Order of two Bloch levels at Z in an orthorhombic lattice with space group Pbam

A particle in the infinite continuum has H = −∇² + V, with

V = −C₁ + 2.5 C₂ − 1.5 C₃
C₁ = cos x cos y
C₂ = cos x cos y cos z
C₃ = sin x sin 2y

The coordinates are the phases bᵢ·r of the cell's reciprocal basis, so ∇² = ∂x² + 1.5∂y² + 2∂z², with energies in units of ħ²b₁²/2m. Reciprocal vectors G = (h, j, l) have integer entries, and |G|² = h² + 1.5j² + 2l².

At Bloch vector k = (0, 0, 1/2), sector A is even under (x, y, z) → (−x + π, y + π, z), (x, y, −z) and (x + π, −y + π, z). Sector B is even under (x + π, −y + π, z), and odd under (−x + π, y + π, −z) and (x, y, −z). Bound their lowest levels, E_A and E_B, and Δ = E_B − E_A.

Bounds are rounded outwards (lower ones down, upper ones up), and each term in a sum's upper bound is rounded up. Percentages and bounds on Δ come from the printed numbers.

Term by term V ≥ −(1×1 + 2.5×1 + 1.5×1) = −5, and subdividing the cell proves V ≥ v = −3.51.

Sector A has symmetrized waves of kinetic energy 0.5, 3, 4.5, …, of which four are needed.

function | kinetic energy t | mean square
f₁ = cos(z/2) | 0.5 | 1/2
f₂ = cos x cos y cos(z/2) | 3 | 1/8
f₃ = cos x cos y cos(3z/2) | 7 | 1/8
f₄ = sin x sin 2y cos(z/2) | 7.5 | 1/8

C₁f₁ = f₂
C₂f₁ = (1/2) f₂ + (1/2) f₃
C₃f₁ = f₄
Vf₁ = 0.25 f₂ + 1.25 f₃ − 1.5 f₄

So f₁ has energy θ = 0.5, and squared couplings (after normalization) w₂ = 0.25²/4 = 0.015625, w₃ = 1.25²/4 = 0.390625 and w₄ = 1.5²/4 = 0.5625. W = V − v is nonnegative with mean 3.51 in f₁, so Cauchy–Schwarz gives W ≥ |Wf₁⟩⟨Wf₁|/⟨f₁, Wf₁⟩ (Aronszajn). This rank-one term lifts the lowest level of −∇² + v from −3.01 to at least E, for any E between that and the next level, −0.51, at which Σ w/(t + v − E) ≤ 3.51²/(E + 3.01) − 3.51. At E = −0.53 the left side is 0.015625/0.02 + 0.390625/4.02 + 0.5625/4.52 ≤ 0.782 + 0.098 + 0.125 = 1.005 and the right is at least 1.457, so E_A ≥ −0.53. V averages 0 in f₄, so f₁ + u f₄ has energy (0.5 − 0.75 u + 1.875 u²)/(1 + 0.25 u²), and u = 0.21 gives E_A ≤ 0.43.

Sector B starts at t = 0.5, 3, 4.5, …, of which four are needed.

function | t | mean square
g₁ = sin(z/2) | 0.5 | 1/2
g₂ = cos x cos y sin(z/2) | 3 | 1/8
g₃ = cos x cos y sin(3z/2) | 7 | 1/8
g₄ = sin x sin 2y sin(z/2) | 7.5 | 1/8

C₁g₁ = g₂
C₂g₁ = −(1/2) g₂ + (1/2) g₃
C₃g₁ = g₄
Vg₁ = −2.25 g₂ + 1.25 g₃ − 1.5 g₄

Here θ = 0.5, and w₂ = 2.25²/4 = 1.265625, w₃ = 1.25²/4 = 0.390625 and w₄ = 1.5²/4 = 0.5625. Now W has mean 3.51, and E = −1.03 lies between −3.01 and −0.51. The sum is 1.265625/0.52 + 0.390625/4.52 + 0.5625/5.02 ≤ 2.434 + 0.087 + 0.113 = 2.634, against 3.51²/1.98 − 3.51 ≥ 2.712, so E_B ≥ −1.03. V averages 0 in g₂, so g₁ + u g₂ has energy (0.5 − 1.125 u + 0.75 u²)/(1 + 0.25 u²), and u = 0.77 gives E_B ≤ 0.07.

So far −1.46 ≤ Δ ≤ 0.6, which leaves the order open. Now let P project on a sector's n functions of least kinetic energy, listed above or not. Ritz's upper bound ignores the rest. Schur's lower bound keeps the couplings to them, but lowers V to −3.51 among them. Aronszajn's lowers W = V + 3.51 ≥ 0 to WP(PWP)⁻¹PW, and also bounds the second level, which Temple's inequality needs.

sector | n | Ritz (upper) | Schur | Aronszajn | Temple | (upper − best lower)/splitting | time
A | 1 | 0.50 | −0.53 | −0.53 | no bound | 217% | 5 ms
A | 4 | 0.50 | 0.22 | 0.24 | −0.06 | 55% | 5 ms
A | 9 | 0.3560 | 0.3538 | 0.3539 | 0.3456 | 0.44% | 5 ms
A | 20 | 0.35510 | 0.35427 | 0.35428 | 0.34882 | 0.17% | 6 ms
A | 44 | 0.354468 | 0.354403 | 0.354403 | 0.353773 | 0.014% | 10 ms
A | 99 | 0.35441134 | 0.35441119 | 0.35441120 | 0.35440845 | 2.9×10⁻⁵% | 24 ms
B | 1 | 0.50 | −1.30 | −1.02 | −4.03 | 320% | 4 ms
B | 4 | 0.04 | −0.23 | −0.20 | −0.48 | 51% | 4 ms
B | 9 | −0.104 | −0.127 | −0.125 | −0.175 | 4.4% | 5 ms
B | 20 | −0.1174 | −0.1210 | −0.1209 | −0.1373 | 0.74% | 9 ms
B | 44 | −0.120259 | −0.120329 | −0.120328 | −0.120935 | 0.015% | 13 ms
B | 99 | −0.12032016 | −0.12032083 | −0.12032082 | −0.12033091 | 0.00014% | 24 ms

Hence −0.47473216 ≤ Δ ≤ −0.47473136, and B is lower. Among all the levels at this k (uncertified), E_A is band 3 and E_B is band 1.

First-order perturbation theory gives Δ = 0, missing the splitting. Second order gives 0.5 − 0.015625/2.5 − 0.390625/6.5 − 0.5625/7 ≈ 0.3533 for A, which is provably too low, by about 0.23% of |Δ|. For B it gives 0.5 − 1.265625/2.5 − 0.390625/6.5 − 0.5625/7 ≈ −0.1467, which is provably too low, by about 5.6% of |Δ|.

Against E_A ≈ 0.354411, at n = 9 the Ritz value, 0.355994, is 0.001583 too high and the Schur bound, 0.353812, is 0.000599 too low. The omitted part of the state has mean kinetic energy 14 and mean potential −0.2 (uncertified), where the bound assumes −3.51. Giving every omitted function the least of their kinetic energies, 10, makes the Schur bound 0.352067, which multiplies its error by 3.9. Using the floor −5 instead makes the Schur bound 0.353337, which multiplies its error by 1.8.